Testing twelve moments of four fermion modes

The c are fermion operators, and n = c†c. Does any state have these means?
  (a) ⟨n₁⟩ = 0.2, ⟨n₂⟩ = 0.8, ⟨n₄⟩ = 0.78, ⟨n₁n₂⟩ = 0, ⟨n₁n₄⟩ = 0.04, ⟨n₂n₃⟩ = 0.06, ⟨n₂n₄⟩ = 0.64, ⟨n₃n₄⟩ = 0, ⟨n₁c†₂c₄⟩ = 0, ⟨n₂c†₁c₃⟩ = 0.3, ⟨c†₁c†₃c₄c₂⟩ = −0.32, ⟨c†₁c†₄c₃c₂⟩ = 0.08
  (b) ⟨n₁⟩ = 0.4, ⟨n₂⟩ = 0.2, ⟨n₄⟩ = 0.5, ⟨n₁n₂⟩ = 0.1, ⟨n₁n₄⟩ = 0.1, ⟨n₂n₃⟩ = 0.2, ⟨n₂n₄⟩ = 0.2, ⟨n₃n₄⟩ = 0.2, ⟨n₁c†₂c₄⟩ = 0.3, ⟨n₂c†₁c₃⟩ = −0.1, ⟨c†₁c†₃c₄c₂⟩ = 0.2, ⟨c†₁c†₄c₃c₂⟩ = −0.1
  (c) ⟨n₁⟩ = 0.56, ⟨n₂⟩ = 0.44, ⟨n₄⟩ = 0.56, ⟨n₁n₂⟩ = 0.04, ⟨n₁n₄⟩ = 0.16, ⟨n₂n₃⟩ = 0.04, ⟨n₂n₄⟩ = 0.36, ⟨n₃n₄⟩ = 0.04, ⟨n₁c†₂c₄⟩ = 0.08, ⟨n₂c†₁c₃⟩ = 0.04, ⟨c†₁c†₃c₄c₂⟩ = 0.36, ⟨c†₁c†₄c₃c₂⟩ = −0.08
  (d) ⟨n₁⟩ = 0.55, ⟨n₂⟩ = 0.3, ⟨n₄⟩ = 0.3, ⟨n₁n₂⟩ = 0.05, ⟨n₁n₄⟩ = 0.05, ⟨n₂n₃⟩ = 0.2, ⟨n₂n₄⟩ = 0.05, ⟨n₃n₄⟩ = 0.2, ⟨n₁c†₂c₄⟩ = −0.05, ⟨n₂c†₁c₃⟩ = 0.1, ⟨c†₁c†₃c₄c₂⟩ = −0.15, ⟨c†₁c†₄c₃c₂⟩ = 0.1

(a) For A = x₁·n₁c₃ + x₂·c†₁c₄c₂ + x₃·n₂c₁ + x₄·c†₄c₃c₂ with real x, every state has ⟨A†A + AA†⟩ = xᵀMx ≥ 0 (the T2 condition). Here Mᵢⱼ is the real part of ⟨Oᵢ†Oⱼ + OⱼOᵢ†⟩, for the operators O in A. The given means are real, so the adjoint of each operator has the same mean:
  M₁₁ = ⟨n₁⟩; M₁₂ = −⟨c†₁c†₃c₄c₂⟩; M₁₃ = −⟨n₂c†₁c₃⟩; M₁₄ = −⟨n₁c†₂c₄⟩
  M₂₂ = ⟨n₁⟩ − ⟨n₁n₂⟩ − ⟨n₁n₄⟩ + ⟨n₂n₄⟩; M₂₃ = 0; M₂₄ = 0
  M₃₃ = ⟨n₂⟩; M₃₄ = −⟨c†₁c†₄c₃c₂⟩
  M₄₄ = ⟨n₄⟩ + ⟨n₂n₃⟩ − ⟨n₂n₄⟩ − ⟨n₃n₄⟩
With the given numbers, M = [[0.2, 0.32, −0.3, 0], [0.32, 0.8, 0, 0], [−0.3, 0, 0.8, −0.08], [0, 0, −0.08, 0.2]]. No principal 2 × 2 minor is negative. Completing squares,
  50xᵀMx = (8/5)(2x₁ + 5x₂)² + (2/5)(−2x₃ + 5x₄)² + (1/10)(6x₁ − 25x₃)² − (241/10)x₃².

The squared forms are independent, so a negative coefficient makes xᵀMx negative for some x, and no state has these means. For example, A = 2n₁c₃ + n₂c₁ − c†₁c₄c₂ demands 5⟨n₁⟩ + ⟨n₂⟩ − ⟨n₁n₂⟩ − ⟨n₁n₄⟩ + ⟨n₂n₄⟩ − 4⟨n₂c†₁c₃⟩ + 4⟨c†₁c†₃c₄c₂⟩ ≥ 0, but 5·0.2 + 0.8 − 0.04 + 0.64 − 4·0.3 + 4·(−0.32) = −0.08.

(b) With the given numbers, M = [[0.4, −0.2, 0.1, −0.3], [−0.2, 0.4, 0, 0], [0.1, 0, 0.2, 0.1], [−0.3, 0, 0.1, 0.3]]. Completing squares,
  10xᵀMx = (−x₁ + 2x₂)² + (1/2)(x₁ + 2x₃ + x₄)² + (1/10)(5x₁ − 7x₄)² − (12/5)x₄².

No state has these means: A = n₁c₃ − n₂c₁ + c†₄c₃c₂ demands ⟨n₁⟩ + ⟨n₂⟩ + ⟨n₄⟩ + ⟨n₂n₃⟩ − ⟨n₂n₄⟩ − ⟨n₃n₄⟩ − 2⟨n₁c†₂c₄⟩ + 2⟨n₂c†₁c₃⟩ + 2⟨c†₁c†₄c₃c₂⟩ ≥ 0, but 0.4 + 0.2 + 0.5 + 0.2 − 0.2 − 0.2 − 2·0.3 + 2·(−0.1) + 2·(−0.1) = −0.1.

(c) With the given numbers, M = [[0.56, −0.36, −0.04, −0.08], [−0.36, 0.72, 0, 0], [−0.04, 0, 0.44, 0.08], [−0.08, 0, 0.08, 0.2]]. Completing squares,
  25xᵀMx = (9/2)(−x₁ + 2x₂)² + (1/5)(−2x₁ + 2x₃ + 5x₄)² + (1/255)(−x₁ + 51x₃)² + (887/102)x₁².

No square has a negative coefficient, which proves nothing by itself. But the means are those of −|1100⟩ + 3|1010⟩ − 2|1001⟩ + |0110⟩ + 3|0101⟩ + |0011⟩ (created in the order of the modes), of squared norm 25.

(d) With the given numbers, M = [[0.55, 0.15, −0.1, 0.05], [0.15, 0.5, 0, 0], [−0.1, 0, 0.3, −0.1], [0.05, 0, −0.1, 0.25]]. Completing squares,
  20xᵀMx = (1/10)(3x₁ + 10x₂)² + (2/3)(−x₁ + 3x₃ − x₄)² + (1/39)(x₁ + 13x₄)² + (1223/130)x₁².

The means pass, and are those of |1100⟩ + 3|1010⟩ − |1001⟩ − 2|0110⟩ − |0101⟩ − 2|0011⟩, of squared norm 20.